Temple and Schur bounds for Mn₄ as a centred triangle

All 4 sites are Mn³⁺ (s = 2). H = Σ J Sᵢ·Sⱼ over 6 bonds (model values, cm⁻¹):
J = 25 on 1–3
J = 20 on 1–2
J = 15 on 1–4
J = −5 on 3–4
J = −4 on 2–3, 2–4
Bound E(S), the lowest energy of total spin S, and find the ground state's spin.

Bounds are rounded outwards (lower ones down, upper ones up), and the squared elements w and the terms of Schur's sum are rounded up. Errors and differences come from the printed numbers.

With S(…) summing spins, H is H₀ = −5 S₃·S₄ − 4 S₂·S(3,4) + 20 S₁·S(2,3,4) plus V = 5 S₁·S₃ − 5 S₁·S₄. If S(3,4) and S(2,3,4) have spins a and b, H₀ has Kambe's levels ε = −0.5 a(a+1) − 12 b(b+1) + 10 S(S+1) − 18. Piece by piece,
  5 S₁·S₃ ≥ −5×2×(2 + 1) = −30
  −5 S₁·S₄ ≥ −5×2×2 = −20
So V ≥ −30 − 20 = −50.

By Weyl, a sector's nth level is at least its nth ε − 50; ρ is this bound for n = 2. Its first Kambe state has ⟨H⟩ = η ≥ E, where each bond of V adds J × projection factors × the dot product of the groups it joins. V's squared elements w to other states follow from 6j symbols, and only nonzero ones are listed. Temple gives E ≥ η − Σw/(ρ − η) if η < ρ. The Schur complement gives E ≥ L if L < ρ and Σ w/(ε − 50 − L) ≤ η − L.

S = 4, 15 multiplets: (a, b) = (4, 6) at ε = −332, (4, 5) at −188, (3, 5) at −184, (4, 4) at −68, …
  η = −332 + 5×(1/3)×(−14) − 5×(1/3)×(−14) = −332, and ρ = −238.
  To (3, 5) at −184: w = (5 + 5)²×52/33 < 157.576
  Temple: E ≥ −332 − 157.576/94 ≥ −333.68.
  Schur: L = −333.59 works, as 157.576/99.59 ≤ 1.58225 ≤ 1.59.

S = 3, 17 multiplets: (a, b) = (4, 5) at ε = −268, (3, 5) at −264, (4, 4) at −148, (3, 4) at −144, …
  η = −268 + 5×(11/30)×(−12) − 5×(11/30)×(−12) = −268, and ρ = −314.
  To (3, 5) at −264: w = (5 + 5)²×12/25 = 48
  To (3, 4) at −144: w = (5 + 5)²×33/25 = 132
  Temple fails, as η ≥ ρ.
  Schur: L = −315.05 works, as 48/1.05 + 132/121.05 ≤ 45.715 + 1.091 = 46.806 ≤ 47.05.

S = 5, 10 multiplets: (a, b) = (4, 6) at ε = −232, (4, 5) at −88, (3, 5) at −84, (4, 4) at 32, …
  η = −232 + 5×(1/3)×(−9) − 5×(1/3)×(−9) = −232, and ρ = −138.
  To (3, 5) at −84: w = (5 + 5)²×63/22 < 286.37
  Temple: E ≥ −232 − 286.37/94 ≥ −235.05.
  Schur: L = −234.84 works, as 286.37/100.84 ≤ 2.8399 ≤ 2.84.

Diagonalization certifies −333.07093 ≤ E(4) ≤ −333.07092. Errors from that upper end, relative to η − E ≈ −332 + 333.07092 = 1.07092, with Schur and Ritz keeping the lowest Kambe states exactly:
  Weyl: ≥ −382 (4569%)
  Temple: ≥ −333.68 (57%)
  1 state: ≥ −333.59 (48%), ≤ −332 (100%)
  2 states: ≥ −333.59 (48%), ≤ −332.00 (100%)
  3 states: ≥ −333.0738 (0.27%), ≤ −333.058 (1.2%)
  5 states: ≥ −333.0738 (0.27%), ≤ −333.058 (1.2%)
  9 states: ≥ −333.07094 (<0.01%), ≤ −333.07083 (<0.01%)
Second-order perturbation theory, −332 − 157.576/148 ≈ −333.0647, is too high by 0.58% of η − E.

For other spins Weyl gives E(2) ≥ −258 from (4, 4), E(1) ≥ −202 from (4, 3), E(6) ≥ −162 from (4, 6), and no less for the rest. So S = 4 is lowest, by between −315.05 + 333.07092 = 18.02092 and −268 + 333.07093 = 65.07093 cm⁻¹.